Five electrons on a sphere

Five electrons move on a continuous sphere of radius R = 1.5 bohr. In units of R and ħ²/mR², and with angular momenta l, H = Σ½lᵢ² + ΣV over ten pairs, with V = 1.5/r along the chord r. E is the lowest level of symmetry ²Dᵉ.

Bounds are rounded outwards (lower ones down, upper ones up); a tiny safety margin can shift even round values. Gaps come from the printed numbers.

Shells l = 0, 1, 2, 3, … have energies 0, 1, 3, 6, … This symmetry first occurs in the configuration sp⁴, and has 1, 3, 3, 11, 6, 6, 13, … multiplets at kinetic energies 4, 5, 7, 8, 9, 10, 11, … So r ≤ 2 gives E ≥ 4 + 10 × 0.75 = 11.5.

In Legendre polynomials 1/r = ΣPₖ and r = 4/3 − (4/5)P₁ − (4/21)P₂ − … By exchange symmetry and angular momentum J, that state and the first of some other symmetries have these numbers of pairs.
pair | J | ⟨1/r⟩ = ⟨P₀⟩ + ⟨P₁⟩ + … | ⟨r⟩ | ²Dᵉ | ⁴Pᵉ | ²Pᵉ | ²Sᵉ
sp, antisymmetric | 1 | 1 − 1/3 = 2/3 | 8/5 | 3 | 7/2 | 2 | 3
sp, symmetric | 1 | 1 + 1/3 = 4/3 | 16/15 | 1 | 1/2 | 2 | 1
p², antisymmetric | 1 | 1 + 0 − 1/5 = 4/5 | 48/35 | 3 | 4 | 4 | 3
p², symmetric | 0 | 1 + 0 + 2/5 = 7/5 | 44/35 | 1/3 | 1/3 | 1/3 | 4/3
p², symmetric | 2 | 1 + 0 + 1/25 = 26/25 | 232/175 | 8/3 | 5/3 | 5/3 | 5/3
For ²Dᵉ, first order is 4 + 1.5 × (2.00000 + 1.33333 + 2.40000 + 0.46667 + 2.77333), so E ≤ 17.461. Bazley's V ≥ Π(ΠV⁻¹Π)⁻¹Π, with Π projecting on this configuration, puts 1/⟨r⟩ for ⟨1/r⟩, giving 4 + 1.5 × (1.87500 + 0.93750 + 2.18750 + 0.26515 + 2.01149) ≈ 14.915, but the untouched levels start at 5, so only that much is proved.

Projecting V + c on all products under a kinetic cut leaves the others above cut − 10c. For example 1/(V + 0.2) ≈ 0.742 − 0.394P₁ − 0.121P₂ − 0.0582P₃ − … Against Rayleigh–Ritz there, relative to the Coulomb shift 12.3:
cut | multiplets | c | lower | upper | gap | time
8 | 7 | 0 | 8.000 | 16.756 | 71% | 40 ms
11 | 30 | 0 | 11.000 | 16.433 | 44% | 0.14 s
13 | 62 | 0 | 13.000 | 16.363 | 27% | 0.27 s
16 | 125 | 0 | 15.983 | 16.301 | 2.6% | 0.58 s
19 | 270 | 0.2 | 16.012 | 16.287 | 2.2% | 1.8 s
At the last cut c = 0 would give 15.999. Altogether 16.012 ≤ E ≤ 16.287. In the trial state's main configurations, the projected (and trial) state has weight 0.757 (0.678) in sp⁴, 0.175 (0.212) in s²p²d, 0.026 (0.042) in p⁴d, 0.026 (0.038) in sp²d² and 0.004 (0.007) in sp³f, and its pairs average P₁ ≈ −0.145 (−0.152), P₂ ≈ −0.060 (−0.070) and P₃ ≈ −0.004 (−0.009).

The same method encloses those other symmetries' lowest levels.
symmetry | first in | first order | lowest level | against E
⁴Pᵉ | sp⁴ | 4 + 1.5 × (2.33333 + 0.66667 + 3.20000 + 0.46667 + 1.73333) ≈ 16.600 | [15.63, 15.86] | 0.152 to 0.657 below
²Pᵉ | sp⁴ | 4 + 1.5 × (1.33333 + 2.66667 + 3.20000 + 0.46667 + 1.73333) ≈ 18.100 | [16.31, 16.66] | 0.023 to 0.648 above
²Sᵉ | sp⁴ | 4 + 1.5 × (2.00000 + 1.33333 + 2.40000 + 1.86667 + 1.73333) ≈ 18.000 | [16.00, 16.92] | order undecided